A moment bootstrap for the Kondo lattice model on the ladder with decorated rungs at n = 5/6

Spin-½ electrons move on an infinite one-dimensional lattice with sites A, B and C in each cell. Each site i also has a localized spin ½, labelled i′. Each cell's bonds, with the far end's cell offset in brackets, are of two types:
  α (legs): A–A(1), C–C(1)
  β (rungs): A–B, B–C
Coordination numbers are 3 for A and C, and 2 for B.

  H = −Σ_bonds t T_ij + Σ_sites J_K S_i·S_i′,

with T_ij = Σ_σ (c†_iσ c_jσ + h.c.), n_i = n_i↑ + n_i↓ and S_i the spin at i. Here t = 1 and J_K = 0.5. There are n = 5/6 electrons per site, or 5/2 per cell, and e is the ground-state energy per site. Which families of operators raise the lower bound on e most?

Bounds on e are rounded outwards (lower ones down, upper ones up). Gaps and percentages come from the rounded bounds.

For any operators O_a, the matrix ⟨O_a† O_b⟩ is positive semidefinite. The expectation values (moments) of a ground state averaged over the symmetries of H obey this. So the least energy of all symmetric moments that do, and that have the given density, is a lower bound, which a sum of squares certifies. Sites are named by position, so B1 is site B of cell 1. The equations of motion
  [c↑(A1), H] = −[c↑(A0) + c↑(B1) + c↑(A2)] + 0.25(S(A1′)·σ c(A1))↑,
  [c↑(B0), H] = −[c↑(A0) + c↑(C0)] + 0.25(S(B0′)·σ c(B0))↑
suggest which O to try, with σ the Pauli matrices.

Positive density matrices on single bonds, kept throughout, give e ≥ −2.31195. At that optimum the amplitudes g = ⟨c†_i↑ c_j↑⟩ around the unprimed orbital of site A have Σg² = 2 × 0.475² + 0.374² ≈ 0.591, above Pauli's limit ⟨n↑⟩(1 − ⟨n↑⟩) = 0.4776 × 0.5224 ≈ 0.249. Operators are taken from windows: those of radius 0 to 3, counted in bonds, around the sites A0 A1 hold 2, 6, 12 and 18 sites. Taking as O every c_i and c†_i in the largest window gives −1.63037. That optimum has Σg² = 2 × 0.255² + 0.268² ≈ 0.202. The orbital is empty, spin up, spin down or doubly occupied with probabilities 0.205, 0.364, 0.364 and 0.067, for which Cauchy–Schwarz allows 0.364(√0.205 + √0.067)² ≈ 0.184, so no state has these moments. Adding b_iσ = (2n_i,−σ − 1)c_iσ and S_i′ c_i gives −1.44022. With windows of radius 0, 1, 2 and 3 this bound is −2.31195, −1.58314, −1.45887 and −1.44022.

Upper bounds come from trial states. Uncorrelated sites, filled at random so as to minimize just the on-site terms, have energy −0.3125. A Fermi sea among frozen local spins (a net spin of 0.45 per site) gives e ≤ −1.39003. Matrix-product states of bond dimension 16, 40 and 100 give e ≤ −1.28995, −1.36156 and −1.38816, the last with Sᶻ = 1/4 per cell. A gap is the distance from a lower bound to −1.39003, relative to the energy −0.3125 + 1.39003 = 1.07753 gained over the uncorrelated sites.

Each round now tries every remaining family and keeps the best. One-site operators fill the window of radius 2, and the others that of radius 1, which has 5 bonds. Here a pair i, j is a bond; a triple i, j, k is any three connected sites; l is two bonds from i; ñ_i = n_i − 1. Adjoints and all spin components are included, and an index may be primed. A ground state also has ⟨[H, O]⟩ = 0, which is tried for number-conserving O of low degree whose equation needs no new moments. Trials above a size limit were skipped. Each entry is the rise of the rounded lower bound, in percent of the distance 0.05019 from −1.44022 to the upper bound, and 0 stands for anything under 0.05.
family | new moments at first | round 1 | round 2 | round 3
{n_i, n_i², S_i S_i′, S_i, c†_i c_j} | 289 | 0 | 0 | not tried
{c_i c_i, c_i c_j} | 40 | 0 | 0 | 0
ñ_i c_j | 144 | 0 | 0.1 | not tried
S_i c_j | 443 | 5.6 | kept | kept
c†_i c_j c_j | 143 | 0 | 0 | not tried
S_i S_j | 141 | 0 | 0 | not tried
ñ_i ñ_j | 7 | 0 | 0 | 0
S_i b_j | 443 | 0 | 0.5 | not tried
c†_i c_j c_k | 763 | 0 | not tried | not tried
ñ_i ñ_j c_k | 455 | 0 | 0 | not tried
c_i c_j c_k | 67 | 0 | 0 | 0
S_i c_l | 642 | 0.7 | 2.0 | kept
⟨[H, O]⟩ = 0 | 0 | 0 | 0.2 | 0.3
Once S_i c_j is in, the gain from S_i c_l grows from 0.7% to 2.0%. Once S_i c_j is in, the gain from S_i b_j grows from 0% to 0.5%.

In the ladder each row adds to those above it. The last columns are some uncertified means at one optimum. Sums and limits use their unrounded values.
added | moments | largest matrix | seconds for this solve alone | lower bound | gap | S_i·S_i′ on A and C | S_i·S_i′ on B | T_ij on α | T_ij on β | Σg² | its Cauchy–Schwarz limit
bonds only | 88 | 10 | <0.1 | −2.31195 | 86% | −0.070 | −0.154 | 1.899 | 1.496 | 0.591 | 0.249
c_i | 111 | 18 | <0.1 | −1.63037 | 22% | −0.504 | −0.411 | 1.019 | 1.072 | 0.202 | 0.184
{b_i, S_i′ c_i} | 267 | 54 | 0.2 | −1.44022 | 4.7% | −0.109 | −0.225 | 0.945 | 1.105 | 0.188 | 0.243
S_i c_j | 710 | 74 | 0.8 | −1.43739 | 4.4% | −0.098 | −0.223 | 0.951 | 1.101 | 0.189 | 0.243
S_i c_l | 1466 | 98 | 3 | −1.43639 | 4.3% | −0.095 | −0.219 | 0.950 | 1.102 | 0.189 | 0.243
⟨[H, O]⟩ = 0 | 1466 | 98 | 4 | −1.43624 | 4.3% | −0.095 | −0.220 | 0.951 | 1.101 | 0.189 | 0.243
A spin with three neighbours has Σ_j S_i·S_j ≥ −1.25. In the row 'bonds only', the unprimed orbital of site A holds a spin with probability 0.513, which allows −0.641, yet the sum is −0.877. The later rows respect this to 0.01 on that orbital.

From the bound −1.43624 after round 3, leaving out c_i costs 0.15932; {b_i, S_i′ c_i} costs 0.13778; S_i c_j costs 0.00359; S_i c_l costs 0.00104; ⟨[H, O]⟩ = 0 costs 0.00015.

The gap 0.04621 of the best bound splits among the terms of H by the difference of their uncertified means:
term | coefficient per site | mean in the bound | in the best trial state | part of the gap
S_i·S_i′ on A and C | 1/3 | −0.095 | −0.013 | 0.027
S_i·S_i′ on B | 1/6 | −0.220 | −0.049 | 0.029
T_ij on α bonds | −2/3 | 0.951 | 0.943 | 0.005
T_ij on β bonds | −2/3 | 1.101 | 1.123 | −0.015

Result: −1.43624 ≤ e ≤ −1.39003, a gap of 4.3%.